Sum-rule bounds on the polarizability of thiocyanate

Thiocyanate, NCS⁻, is linear, in the order N–C–S along z. It has N–C = 1.18 Å and C–S = 1.66 Å. Ĥ is the Coulomb Hamiltonian of 10 electrons (20 more are frozen) in 10 orbitals: 9σ² 2π⁴ 3π⁴ of Hartree–Fock (RHF) in aug-cc-pVDZ, and the 5 virtual combinations spanning their coupled response to an electric field along x. Its rounded integrals define a finite-basis problem, not the continuum one. Energies are in Eh, with totals counted from E(RHF) = −489.914 Eh. The Fock levels are 9σ −0.335 (56% on N), 2π −0.302 (46% on C), 3π −0.141 (76% on S), v₁ 0.332, v₂ 0.415, v₃ 0.491, v₄ 0.556 and v₅ 0.755. Percentages are uncertified weights of orbitals on atoms and, below, of vectors in excitations i → a of the RHF determinant (only the largest are listed).

ψ is the lowest of 4936 ¹A₁ states (in C₂v). An excited state n, at ω above it, has strength s = |⟨n|X|ψ⟩|², where X sums the electrons' coordinates. Bound α_xx = 2Σs/ω in atomic units, from the sums m_k = Σsωᵏ, which are expectation values in ψ, and a sharp floor under ω. Bounds are rounded outwards. Widths are taken from the printed bounds; other table entries, intermediate steps and diagnostics use unrounded values.

X takes ψ into 4836 excited ¹B₁ states, as 26% 3π → v₁, 15% 2π → v₂ and 11% 3π → v₄. The lowest (94% 3π → v₁) has ω ≥ Δ = 0.270. Both ψ and Δ come from an untimed diagonalization, and are then verified. The sums are m₀ = 7.80740, m₁ = 3.94105, m₂ = 2.18414 and m₃ = 1.30336. Putting every ω at Δ gives Unsöld's α_xx ≤ 2m₀/Δ = 15.615/0.270 ≈ 57.9. The mean is a₁ = m₁/m₀ = 0.50478, so by convexity α_xx ≥ 15.615/0.50478 ≈ 30.9. With the variance b₁² = m₂/m₀ − a₁² ≈ 0.02495, the worst case is a 2×2 matrix with elements a₁, b₁ and a* that has one level at Δ. That needs a* = 0.270 + 0.02495/(0.50478 − 0.270) ≈ 0.376, so α_xx ≤ 15.615/(0.50478 − 0.02495/0.3762) ≈ 35.7. From m₃ the true element is a₂ ≈ 0.5264, and 15.615/(0.50478 − 0.02495/0.5264) ≈ 34.13 is a lower bound again. In general the sums through m_2k fix k Lanczos steps, and α_xx = 2m₀/(a₁ − b₁²/(a₂ − b₂²/…)). As the derivatives of 1/ω alternate in sign, this is too low when cut off after a_k (Gauss), and too high when closed by the a* that puts a pole at Δ (Radau):
k | a_k | b_k | a* | α_xx ≥ | ≤ | width/middle
1 | 0.5048 | 0.1579 | 0.3762 | 30.9 | 35.7 | 14%
2 | 0.5264 | 0.2240 | 0.6042 | 34.13 | 34.82 | 2.0%
3 | 1.087 | 0.5568 | 0.9126 | 34.48 | 34.67 | 0.55%
4 | 1.434 | 0.6775 | 1.150 | 34.578 | 34.633 | 0.16%
5 | 1.675 | 0.7662 | 1.388 | 34.610 | 34.627 | 0.049%
6 | 2.421 | 1.081 | 1.403 | 34.6179 | 34.6235 | 0.016%

The 6 steps take 180 ms. At k = 2, Gauss puts the rounded strengths 4.170 at 0.357 and 3.637 at 0.674, and Radau 1.858 at 0.270, 5.118 at 0.537 and 0.832 at 0.828. The uncertified spectrum's main lines are 1.30 at 0.270 (94% 3π → v₁), 1.66 at 0.474 (83% 3π → v₄) and 2.44 at 0.637 (78% 2π → v₄). Radau's pole at Δ gives 40% of its bound, and the real level 28% of α_xx. The upper side has 28% of the unrounded slack. The oscillator strengths sum to 2m₁ = 7.88, against 10 active electrons.

For comparison, coupled Hartree–Fock with all electrons and all of aug-cc-pVDZ gives α_xx = 36.6 (uncertified). At a frequency ν < 0.270, 2/ω becomes 1/(ω − ν) + 1/(ω + ν). At k = 6, the ν² coefficient of α_xx lies in [241.1, 242.4], and α_xx(ν) in:
ν | k = 1 | k = 2 | k = 6
0.081 | [31.7, 37.8] | [35.5, 36.7] | [36.309, 36.327]
0.16 | [34.3, 46.7] | [40.6, 44.2] | [42.98, 43.14]
0.24 | [39.9, 106.7] | [54.9, 91.6] | [73.9, 81.0]